Two strictly correlated electrons in a double dot

In the continuous plane, the density ρ is a sum of normalized Gaussians ∝ exp(−a|r − R|²) with centres R on the z axis: weight 1 with a = 1 at z = 0 and weight 1 with a = 4 at z = 3. At distance d the two electrons repel with 1/d. V is the least mean repulsion of any plan, a joint distribution of their positions with density ρ.

Bounds on V are rounded outwards (lower ones down, upper ones up). Percentages come from the printed numbers.

Let s be the distance from the z axis. Each electron has ⟨z⟩ = 1.5, a variance of 2.563 in z, and ⟨s²⟩ = 0.3125. The mean d² is at most 4(2.563 + 0.3125), which would need a fixed centre of mass. As 1/d is falling and convex in d², V ≥ 0.2948, which misses by 7.1% of V (in percentages, the best upper bound below stands for V). Independent electrons would repel by 1.11 (uncertified).

Putting them on opposite sides of the axis keeps ρ and maximizes d² = (z − z′)² + (s + s′)², which leaves a transport problem in the half-plane of (z, s). On a mesh, a plan that pairs cells gives an upper bound. A bilinear Kantorovich potential with u(r) + u(r′) ≤ 1/d everywhere gives V ≥ ∫ρu. Both allow for the curvature of 1/d, at most 2/d³, inside the cells, and for the density beyond the mesh.
cells | V ≥ | V ≤ | gap/V | time
18×6 | 0.3008 | 0.3197 | 6.0% | 0.1 s
30×10 | 0.3135 | 0.3181 | 1.5% | 0.2 s
48×16 | 0.31615 | 0.31747 | 0.42% | 1 s
72×24 | 0.31674 | 0.31729 | 0.17% | 12 s
108×36 | 0.316951 | 0.317197 | 0.078% | 180 s

Moving the dots, with their shapes fixed (72×24 cells):
centres | V ≥ | V ≤
0, 0.75 | 0.6890 | 0.6922
0, 1.5 | 0.5338 | 0.5357
0, 4.5 | 0.2173 | 0.2176

The rest is uncertified, from the finest mesh. For an electron at a given z, the table has the density per unit length, the mean number to its left, its partner's mean position and distance, u on and off the axis, and half the Hartree potential on the axis, which an independent partner would give. Only the potentials' slopes are comparable.
z | per length | number to the left | partner's z | distance | u, s = 0 | u, s = 0.4 | ½v_H
−1 | 0.21 | 0.08 | 2.6 | 3.7 | −0.017 | −0.019 | 0.70
−0.5 | 0.44 | 0.24 | 2.8 | 3.4 | 0.024 | 0.021 | 0.93
0 | 0.56 | 0.50 | 3.0 | 3.2 | 0.070 | 0.067 | 1.05
0.5 | 0.44 | 0.76 | 3.2 | 2.9 | 0.125 | 0.119 | 0.99
1 | 0.21 | 0.92 | 3.4 | 2.7 | 0.189 | 0.181 | 0.83
1.5 | 0.06 | 0.98 | 3.5 | 2.5 | 0.266 | 0.252 | 0.73
2 | 0.03 | 1.00 | 0.3 | 3.4 | 0.332 | 0.323 | 0.82
2.5 | 0.42 | 1.08 | −0.8 | 3.6 | 0.301 | 0.294 | 1.35
3 | 1.13 | 1.50 | −0.02 | 3.2 | 0.262 | 0.254 | 1.94
3.5 | 0.42 | 1.92 | 0.8 | 2.8 | 0.208 | 0.200 | 1.29

The plan has a correlation coefficient of −0.80 along the axis and −0.73 across it. Its mean d² is 10.30, against the limit of 11.5, and d has mean 3.191 and spread 0.34. With 0.98 electrons below z = 1.5, both lie on one side of it with probability 0.02; the least possible is 0.02, and independence gives 0.50.